Three electrons in a triple well, in one dimension

Three electrons (ħ = m = 1) move in the continuum on the whole line, in the potential v(x) = −4/cosh²((x + 3)/0.75) − 5/cosh²(x/0.75) − 4/cosh²((x − 3)/0.75). They have the softened Coulomb repulsion w(r) = 0.5/√(r² + 0.25). E is the lowest doublet, and E′ the lowest quartet.

Bounds, including those on v and orbital energies, are rounded outwards (lower ones down, upper ones up). Gaps come from the printed numbers.

Cutting the line at ±7 with Neumann conditions can only lower E, and v ≥ −0.001 outside. With one, two or three electrons out there, their repulsion dropped and the rest bounded as below, the energy is at least −5.897 − 0.001 = −5.898, −3.313 − 2 × 0.001 = −3.315 or −3 × 0.001 = −0.003. So a lower bound for |x| < 7 holds on the whole line, up to −5.898.

Inside the cuts, orbitals 1 to 7 have energies of at least −3.313, −2.525, −2.522, −0.906, −0.462, −0.243, 0.094. Dropping w gives E ≥ −2 × 3.313 − 2.525 = −9.151.

A preliminary trial state gives E ≤ −8.07. Bazley's inequality w ≥ P[P(w + c)⁻¹P]⁻¹P − c holds for any projection P and shift c > 0. If P keeps the orbital products with energy under the cutoff −8.07 + 3c, all others stay at or above −8.07, and a finite matrix gives the bound. Projected singly, the pairs in the orbitals (1,1,2), even or odd under exchange, would trade means for harmonic means:
pair | number | ⟨w⟩ | 1/⟨1/(w + 0.15)⟩ − 0.15
(1,1) even | 1 | 0.741 | 0.682
(1,2) odd | 1.5 | 0.175 − 0.001 ≈ 0.174 | 0.169
(1,2) even | 0.5 | 0.175 + 0.001 ≈ 0.176 | 0.169
First order is about −9.151 + 0.741 + 1.5 × 0.174 + 0.5 × 0.176 ≈ −8.061. The cutoff −7.62 keeps six doublets and gives −8.132. The best trial state's main configurations in the first eight orbitals have these uncertified weights.
orbitals | energy | in that matrix's lowest state | in the best trial state (hard-wall orbitals)
(1,1,2) | −2 × 3.313 − 2.525 = −9.151 | 0.9814 | 0.9554
(1,2,3) | −3.313 − 2.525 − 2.522 = −8.360 | 0.0186 | 0.0419
(1,1,4) | −2 × 3.313 − 0.906 = −7.532 | left out | 0.0008
(2,4,4) | −2.525 − 2 × 0.906 = −4.337 | left out | 0.0003
(1,2,5) | −3.313 − 2.525 − 0.462 = −6.300 | left out | 0.0003
(1,2,7) | −3.313 − 2.525 + 0.094 = −5.744 | left out | 0.0002
(1,1,6) | −2 × 3.313 − 0.243 = −6.869 | left out | 0.0002
all others | – | under 0.0005 | 0.0009

Rayleigh–Ritz with walls at ±7 gives upper bounds, and gaps are relative to w's effect, 1.07.
c | cutoff | Neumann states | lower | upper | gap | time
0.15 | −7.62 | 6 | −8.132 | −8.068 | 6.0% | 40 ms
0.5 | −6.57 | 15 | −8.108 | −8.070 | 3.6% | 30 ms
1 | −5.07 | 53 | −8.092 | −8.072 | 1.9% | 30 ms
2 | −2.07 | 238 | −8.0811 | −8.0764 | 0.44% | 60 ms
3 | 0.93 | 609 | −8.0791 | −8.0771 | 0.19% | 0.18 s
So −8.0791 ≤ E ≤ −8.0771. Removing electrons in turn (the least spin is lowest, by Lieb–Mattis) leaves two electrons in [−5.89695, −5.89693], costing 2.18015 to 2.18217, then one electron in [−3.31277, −3.31276], costing 2.58416 to 2.58419.

The same method encloses the other state.
state | bound without w (inside the cuts) | main orbitals and weight | lower | upper | minus E
lowest quartet | −8.360 | (1,2,3), over 99% | −7.9282545 | −7.9282465 | [0.1488455, 0.1508535]

Other repulsions give:
w | E | E′ − E
0.05/√(r² + 0.25) | [−9.04123, −9.04118] | [0.72555, 0.72561]
0.125/√(r² + 0.25) | [−8.87857, −8.87838] | [0.62750, 0.62771]
0.25/√(r² + 0.25) | [−8.60896, −8.60833] | [0.46520, 0.46584]
0.75/√(r² + 0.25) | [−7.72258, −7.72244] | [0.00827, 0.00843]